Is the CCSD density matrix that of any state? Fluoramine (H₂NF) with N–F at 2 Å, (12e, 9o)

The model geometry is Cs, with these bond lengths in Å: N–F 1.40; each N–H 1.03. Angles: H1–N–H2 104°, H1–N–F 103°. From there N–F is set to 2 Å, the pieces moving rigidly. H is the Coulomb Hamiltonian of 12 electrons in the 9 natural orbitals of a ¹A′ CASSCF/def2-SVP solution, with 3 inner orbitals (3 a′) kept full. This finite model is defined by its integrals in double precision, and its lower bounds say nothing about the continuum.

Orbitals (Cs labels; main atomic weights):
1 (a″): F 2p
2 (a′): F 2s
3 (a′): on N; N 2s 66%, N 2p 25%
4 (a′): σ(N–H); N 2p 55%, H 1s 34%
5 (a″): σ(N–H); N 2p 60%, H 1s 39%
6 (a′): σ(N–F); F 2p 59%, N 2p 41%
7 (a′): σ*(N–F); N 2p 58%, F 2p 39%
8 (a″): σ*(N–H); H 1s 60%, N 2p 36%
9 (a′): σ*(N–H); H 1s 54%, N 2p 19%

The determinant Φ with occupations |222222000⟩ lies at −154.7056 hartree. E is H's lowest singlet eigenvalue, in millihartree (mEh) from there, and −E will be called the correlation energy. Which positivity conditions do the CCSD moments break, and does that take the CCSD energy below E?

Energy bounds are rounded outwards (lower ones down, upper ones up), and the Hartree–Fock, MP2, CCSD and CCSD(T) energies towards E. The bounds' gaps, and the percentages that follow, come from the printed numbers.

⟨H⟩ is linear in the one- and two-electron density matrices (the moments), so its minimum under conditions that every state obeys is a lower bound, here certified in interval arithmetic. The minimizing moments are called the optimum. With annihilators a, occupations n = a†a and their total N, ⟨B†B⟩ ≥ 0 for any linear combination B of monomials aa (D), a†a† (Q) or a†a (G). For aaa (T1) or a†aa (T2), the three-electron terms cancel in ⟨B†B + BB†⟩ ≥ 0. The moments are spin-invariant, and obey the sum rules ⟨X(N − 12)⟩ = ⟨XS_z⟩ = 0 for X = 1 or a†a.

Full CI (1,292 ¹A′ functions) gives a state Ψ with the leading weights |222222000⟩ 0.823, |222220200⟩ 0.149, |222112011⟩ 0.0075, |222202020⟩ 0.0046, |222022002⟩ 0.0040, |222121101⟩ 0.0018. Ψ proves E ≤ −168.778 and is numerically exact, so a lower bound's gap to that is its own slack. MP2, CCSD (iterated from the CISD amplitudes) and CCSD(T) are floating-point values for the same H, on the restricted Hartree–Fock solution that Φ relaxes to. Its HOMO–LUMO gap is 0.51 hartree. In mEh from Φ, it lies at −8.210, MP2 at −116.588, CCSD at −166.413 and CCSD(T) at −169.174.

The CCSD moments are symmetrized matrix elements between its left (Λ) and right states. They obey the sum rules and give its energy, but since the two states differ, squares need not be positive. Like the optima, they are uncertified. In this selection, n with no arrow counts both spins, and S is an orbital's spin.
rounded mean of | Ψ | CCSD | DQG+T1+T2 | DQG
n₁ | 2.000 | 2.000 | 2.000 | 1.999
n₂ | 2.000 | 2.000 | 2.000 | 2.000
n₃ | 1.996 | 1.997 | 1.996 | 1.988
n₄ | 1.977 | 1.978 | 1.977 | 1.972
n₅ | 1.975 | 1.976 | 1.975 | 1.971
n₆ | 1.689 | 1.697 | 1.689 | 1.691
n₇ | 0.314 | 0.306 | 0.314 | 0.323
n₈ | 0.025 | 0.024 | 0.025 | 0.029
n₉ | 0.024 | 0.024 | 0.025 | 0.027
a†₇↑a†₇↓a₆↓a₆↑ | −0.358 | −0.356 | −0.358 | −0.355
a†₈↑a†₈↓a₅↓a₅↑ | −0.074 | −0.075 | −0.075 | −0.077
a†₉↑a†₉↓a₄↓a₄↑ | −0.070 | −0.070 | −0.070 | −0.078
S₄·S₅ | −0.006 | −0.006 | −0.006 | −0.006
S₈·S₉ | −0.006 | −0.006 | −0.006 | −0.005

An eigenvalue is the least value of a condition's mean square over B with coefficients of norm 1. For the CCSD moments:
condition | eigenvalue | its operator B
D | −0.00015 | 0.63 a₈↓a₈↑ + 0.60 a₉↓a₉↑ − 0.32 a₇↓a₇↑ − 0.24 a₉↓a₇↑ + 0.24 a₉↑a₇↓ + …
Q | −0.00018 | 0.78 a†₆↑a†₆↓ − 0.42 a†₄↑a†₄↓ + 0.32 a†₇↑a†₇↓ − 0.26 a†₅↑a†₅↓ − 0.12 a†₆↑a†₇↓ + …
G | −0.00084 | 0.40 a†₅↑a₈↑ + 0.40 a†₅↓a₈↓ + 0.39 a†₆↑a₇↑ + 0.39 a†₆↓a₇↓ − 0.39 a†₄↑a₉↑ + …
T1 | −0.00012 | 0.68 a₈↑a₇↓a₃↑ − 0.59 a₈↓a₇↑a₃↑ + 0.21 a₉↓a₈↑a₃↑ − 0.21 a₉↑a₈↓a₃↑ + 0.16 a₉↓a₉↑a₅↑ + …
T2 | −0.0014 | 0.50 a†₆↓a₇↓a₇↑ − 0.48 n₇↓a₆↑ − 0.46 n₇↑a₆↑ + 0.46 n₆↓a₆↑ − 0.10 n₈↓a₆↑ + …

CCSD violates D, for example on orbitals 4, 5 [σ(N–H)] and 8, 9 [σ*(N–H)]. Take B₁ = a₅↓a₄↑, B₂ = a₅↑a₄↓ and B₃ = a₉↓a₈↑.
rounded mean of | Ψ | CCSD
B₁†B₁ = n₄↑n₅↓ | 0.980397 | 0.980904
B₂†B₂ = n₄↓n₅↑ | 0.980397 | 0.980904
B₃†B₃ = n₈↑n₉↓ | 0.004299 | 0.004150
B₁†B₂ = a†₄↑a†₅↓a₅↑a₄↓ | −0.003719 | −0.003754
B₁†B₃ = a†₄↑a†₅↓a₉↓a₈↑ | 0.034207 | 0.034296
B₂†B₃ = a†₄↓a†₅↑a₉↓a₈↑ | −0.054191 | −0.054120
For B = 2B₁ − 3B₂ − 54B₃, the last column gives ⟨B†B⟩ = 4×0.980904 + 9×0.980904 + 2916×0.004150 + 12×0.003754 − 216×0.034296 − 324×0.054120 = −0.044616, against 0.379077 in Ψ.

CCSD violates Q, for example on orbitals 6 [σ(N–F)] and 7 [σ*(N–F)]. Take B₁ = a†₇↑a†₇↓ and B₂ = a†₆↑a†₆↓.
rounded mean of | Ψ | CCSD
B₁†B₁ = (1−n₇↑)(1−n₇↓) = 1 − n₇↑ − n₇↓ + n₇↑n₇↓ | 0.84073 | 0.84483
B₂†B₂ = (1−n₆↑)(1−n₆↓) = 1 − n₆↑ − n₆↓ + n₆↑n₆↓ | 0.15352 | 0.14983
B₁†B₂ = a₇↓a₇↑a†₆↑a†₆↓ = a†₆↑a†₆↓a₇↓a₇↑ | −0.35845 | −0.35585
In the last column the cross term's size exceeds the Cauchy–Schwarz limit √(0.84483×0.14983) = 0.35578. For B = 5B₁ + 12B₂, ⟨B†B⟩ = 25×0.84483 + 144×0.14983 − 120×0.35585 = −0.00573, against 0.11113 in Ψ.

CCSD violates G, for example on orbitals 5 [σ(N–H)], 6 [σ(N–F)], 7 [σ*(N–F)] and 8 [σ*(N–H)]. Take B₁ = a†₇↑a₅↓ and B₂ = a†₆↑a₈↓.
rounded mean of | Ψ | CCSD
B₁†B₁ = n₅↓(1−n₇↑) = n₅↓ − n₅↓n₇↑ | 0.833153 | 0.835298
B₂†B₂ = (1−n₆↑)n₈↓ = n₈↓ − n₆↑n₈↓ | 0.002572 | 0.000490
B₁†B₂ = a†₅↓a₇↑a†₆↑a₈↓ = a†₅↓a†₆↑a₈↓a₇↑ | −0.022720 | −0.020857
In the last column the cross term's size exceeds the Cauchy–Schwarz limit √(0.835298×0.000490) = 0.020231. For B = B₁ + 35B₂, ⟨B†B⟩ = 0.835298 + 1225×0.000490 − 70×0.020857 = −0.024442, against 2.393453 in Ψ.

CCSD violates T1, for example on orbitals 1 [F 2p], 5 [σ(N–H)], 6 [σ(N–F)], 7 [σ*(N–F)] and 8 [σ*(N–H)]. Take B₁ = a₆↑a₅↑a₁↑, B₂ = a₇↑a₅↑a₁↑ and B₃ = a₈↑a₇↑a₁↑ (braces are anticommutators).
rounded mean of | Ψ | CCSD
{B₁†, B₁} = n₁↑n₅↑n₆↑ + (1−n₁↑)(1−n₅↑)(1−n₆↑) = 1 − n₁↑ − n₅↑ − n₆↑ + n₁↑n₅↑ + n₁↑n₆↑ + n₅↑n₆↑ | 0.833834 | 0.835949
{B₂†, B₂} = n₁↑n₅↑n₇↑ + (1−n₁↑)(1−n₅↑)(1−n₇↑) | 0.154443 | 0.152586
{B₃†, B₃} = n₁↑n₇↑n₈↑ + (1−n₁↑)(1−n₇↑)(1−n₈↑) | 0.002135 | 0.000041
{B₁†, B₂} = [n₁↑n₅↑ − (1−n₁↑)(1−n₅↑)]a†₆↑a₇↑ = −(1 − n₁↑ − n₅↑)a†₆↑a₇↑ | −0.000285 | −0.002987
{B₁†, B₃} = [n₁↑ + (1−n₁↑)]a†₅↑a†₆↑a₈↑a₇↑ = a†₅↑a†₆↑a₈↑a₇↑ | −0.008036 | −0.005664
{B₂†, B₃} = −[n₁↑n₇↑ − (1−n₁↑)(1−n₇↑)]a†₅↑a₈↑ = (1 − n₁↑ − n₇↑)a†₅↑a₈↑ | 0.003634 | −0.001738
For B = B₁ + B₂ + 105B₃, the last column gives ⟨B†B + BB†⟩ = 0.835949 + 0.152586 + 11025×0.000041 − 2×0.002987 − 210×0.005664 − 210×0.001738 = −0.119834, against 23.601662 in Ψ.

CCSD violates T2, for example on orbitals 1 [F 2p], 5 [σ(N–H)], 6 [σ(N–F)], 7 [σ*(N–F)] and 8 [σ*(N–H)]. Take B₁ = a†₇↓a₅↑a₁↑, B₂ = a†₁↓a₈↑a₆↑ and B₃ = a†₆↓a₈↑a₁↑, with {B₁†, B₂} = 0.
rounded mean of | Ψ | CCSD
{B₁†, B₁} = n₁↑n₅↑(1−n₇↓) + (1−n₁↑)(1−n₅↑)n₇↓ = n₇↓ + n₁↑n₅↑ − n₁↑n₇↓ − n₅↑n₇↓ | 0.833155 | 0.835298
{B₂†, B₂} = (1−n₁↓)n₆↑n₈↑ + n₁↓(1−n₆↑)(1−n₈↑) | 0.153239 | 0.151442
{B₃†, B₃} = n₁↑(1−n₆↓)n₈↑ + (1−n₁↑)n₆↓(1−n₈↑) | 0.002672 | 0.000582
{B₁†, B₃} = [n₁↑ + (1−n₁↑)]a†₅↑a†₆↓a₈↑a₇↓ = a†₅↑a†₆↓a₈↑a₇↓ | −0.022720 | −0.020857
{B₂†, B₃} = −[n₈↑ + (1−n₈↑)]a†₆↑a†₆↓a₁↓a₁↑ = −a†₆↑a†₆↓a₁↓a₁↑ | −0.003841 | −0.003644
For B = B₁ + B₂ + 36B₃, the last column gives ⟨B†B + BB†⟩ = 0.835298 + 0.151442 + 1296×0.000582 − 72×0.020857 − 72×0.003644 = −0.023060, against 2.536914 in Ψ.

The lower bounds L are:
conditions | L | gap over −E | seconds
DQ | −516.442 | 206% | 0.8
DQG | −178.663 | 5.9% | 1.0
DQG+T1 | −173.100 | 2.6% | 2.6
DQG+T1+T2 | −169.017 | 0.14% | 25
Each comes with an identity ⟨H⟩ − L = a sum of squares, which holds for any moments that obey the sum rules. Split by condition, the certificates found give, in mEh:
certificate | moments | D | Q | G | T1 | T2 | rounding | ⟨H⟩ − L
DQ | Ψ | 65.552 | 282.111 | – | – | – | 0.001 | 347.664
DQ | CCSD | 67.109 | 282.920 | – | – | – | 0.000 | 350.029
DQG | Ψ | 0.578 | 2.622 | 6.684 | – | – | 0.001 | 9.885
DQG | CCSD | 0.581 | 2.873 | 8.796 | – | – | 0.000 | 12.250
DQG+T1 | Ψ | 0.036 | 0.895 | 1.507 | 1.882 | – | 0.002 | 4.322
DQG+T1 | CCSD | 0.053 | 1.020 | 3.800 | 1.814 | – | 0.000 | 6.687
DQG+T1+T2 | Ψ | 0.000 | 0.005 | 0.025 | 0.000 | 0.208 | 0.001 | 0.239
DQG+T1+T2 | CCSD | 0.001 | 0.070 | 0.163 | 0.000 | 2.371 | −0.001 | 2.604

CCSD is at least 2.365 mEh above E (about 1.4% of −E), although no state has its moments. Only DQG+T1+T2 shows that CCSD(T) is below E, and puts it at least 0.157 mEh below (about 0.093% of −E). MP2 is at least 52.190 mEh above E (about 31% of −E).